Two-photon Rabi model with a Kerr term: can a converged truncation be trusted?

A doublet (σz = ±1, σ₊ = σ₋† = |↑⟩⟨↓|) couples to an untruncated oscillator a. In units of a's quantum,
H = a†a + 10σz + 0.0005a†²a² + 0.45(a² + a†²)(σ₊ + σ₋).
Among the states that H connects to |1,↓⟩ (one quantum), the lowest level seems to settle when a few are kept. Is that plateau the sector's ground energy?

Bounds are rounded outwards (lower ones down, upper ones up). Gaps and percentages come from the printed numbers, and the percentage for the plateau is rounded up.

a²σ₊ annihilates |1,↓⟩, and a†²σ₊ and a†²σ₋ alternately generate |1,↓⟩, |3,↑⟩, |5,↓⟩, |7,↑⟩, |9,↓⟩, …. In this chain d(n) = ⟨n|H|n⟩ and β(n) = ⟨n−1|H|n⟩², counting sites from 0.
|4j+1,↓⟩: d(2j) = (4j+1) − 10 + 0.0005(4j+1)(4j) = 0.008j² + 4.002j − 9, β(2j) = 0.2025(4j+1)(4j).
|4j+3,↑⟩: d(2j+1) = (4j+3) + 10 + 0.0005(4j+3)(4j+2) = 0.008j² + 4.01j + 13.003, β(2j+1) = 0.2025(4j+3)(4j+2).
Thus d = −9, 13.003, −4.99, 17.021, −0.964, 21.055, 3.078, 25.105, … and β = 0, 1.215, 4.05, 8.505, 14.58, 22.275, 31.59, 42.525, ….

Cut after sites 1, 2, 3, 4, 6 and 8, the chain gives the upper bounds −9.05508185, −9.05767854, −9.05791630, −9.05793569, −9.05793804 and −9.05793808.

Further along, a flat wave of alternating sign has about this energy:
n | (d(n) + d(n+1))/2 | β(n+1) | β(n+2) | mean d minus both √β
2 | 6.0155 | 8.505 | 14.58 | −0.719
4 | 10.0455 | 22.275 | 31.59 | −0.295
10 | 22.2315 | 102.465 | 121.5 | 1.09
20 | 42.8615 | 365.715 | 400.95 | 3.71
40 | 85.3215 | 1378.215 | 1445.85 | 10.2
100 | 222.3015 | 8303.715 | 8468.55 | 39.2
200 | 482.6015 | 32806.215 | 33133.05 | 119
400 | 1123.2015 | 130411.215 | 131062.05 | 400

For any weight q > 0, a link can lower the energy by at most qψ(n)² + (β/q)ψ(n−1)², by a completed square. So H ≥ diag R, with R(n) = d(n) − q(n) − β(n+1)/q(n+1) and q(0) = 0. The weights q(2j) = 0.5(4j+1) and q(2j+1) = 0.75(4j+3) give, for n ≥ 1,
R(2j) = 0.008j² + 4.002j − 9 − 0.5(4j+1) − 0.27(4j+2) = 0.008j² + 0.922j − 10.04,
R(2j+1) = 0.008j² + 4.01j + 13.003 − 0.75(4j+3) − 0.405(4j+4) = 0.008j² − 0.61j + 9.133.
So the lowest energy is E ≥ R(0) = −9.54.

Now keep up to 7 sites exact. For the tail, q(2j) = 0.3(4j+1) and q(2j+1) = 0.5(4j+3) give, for n ≥ 1,
R(2j) = 0.008j² + 4.002j − 9 − 0.3(4j+1) − 0.405(4j+2) = 0.008j² + 1.182j − 10.11,
R(2j+1) = 0.008j² + 4.01j + 13.003 − 0.5(4j+3) − 0.675(4j+4) = 0.008j² − 0.69j + 8.803.
Beyond site 6, R(n) ≥ R(87) = −6.075 ≥ x = −9.05795, so there the pivots of H − x, eliminated inwards by p(n) = d(n) − x − β(n+1)/p(n+1), are at least q(n). From q(7) = 7.5, rounding down:
p(6): 12.13595 − 42.525/7.5 → 6.46595
p(5): 30.11295 − 31.59/6.46595 → 25.22735
p(4): 8.09395 − 22.275/25.22735 → 7.21097
p(3): 26.07895 − 14.58/7.21097 → 24.05703
p(2): 4.06795 − 8.505/24.05703 → 3.71441
p(1): 22.06095 − 4.05/3.71441 → 20.9706
p(0): 0.05795 − 1.215/20.9706 → 0.00001
All are positive, so E ≥ −9.05795. Each row below is a separate certificate, whose pivots keep more digits than the worked ones. With S = d(0) − E ≈ 0.0579:
last site kept | lower (pivots) | upper (chain cut there) | gap/S | time
1 | −9.0628 | −9.0550 | 0.13 | 3 ms
2 | −9.0620 | −9.0576 | 0.076 | 3 ms
3 | −9.057986 | −9.057916 | 0.0012 | 4 ms
4 | −9.057959 | −9.057935 | 4.1e-4 | 4 ms
5 | −9.05793873 | −9.05793782 | 1.6e-5 | 4 ms
6 | −9.05793829 | −9.05793804 | 4.3e-6 | 4 ms

So the plateau is the lowest level, to within 0.0004% of S. The last trial state peaks on site 0, |1,↓⟩, with ⟨a†a⟩ ≈ 1.01 and ⟨σz⟩ ≈ −0.994 (uncertified). The first bound is short by 833% of S.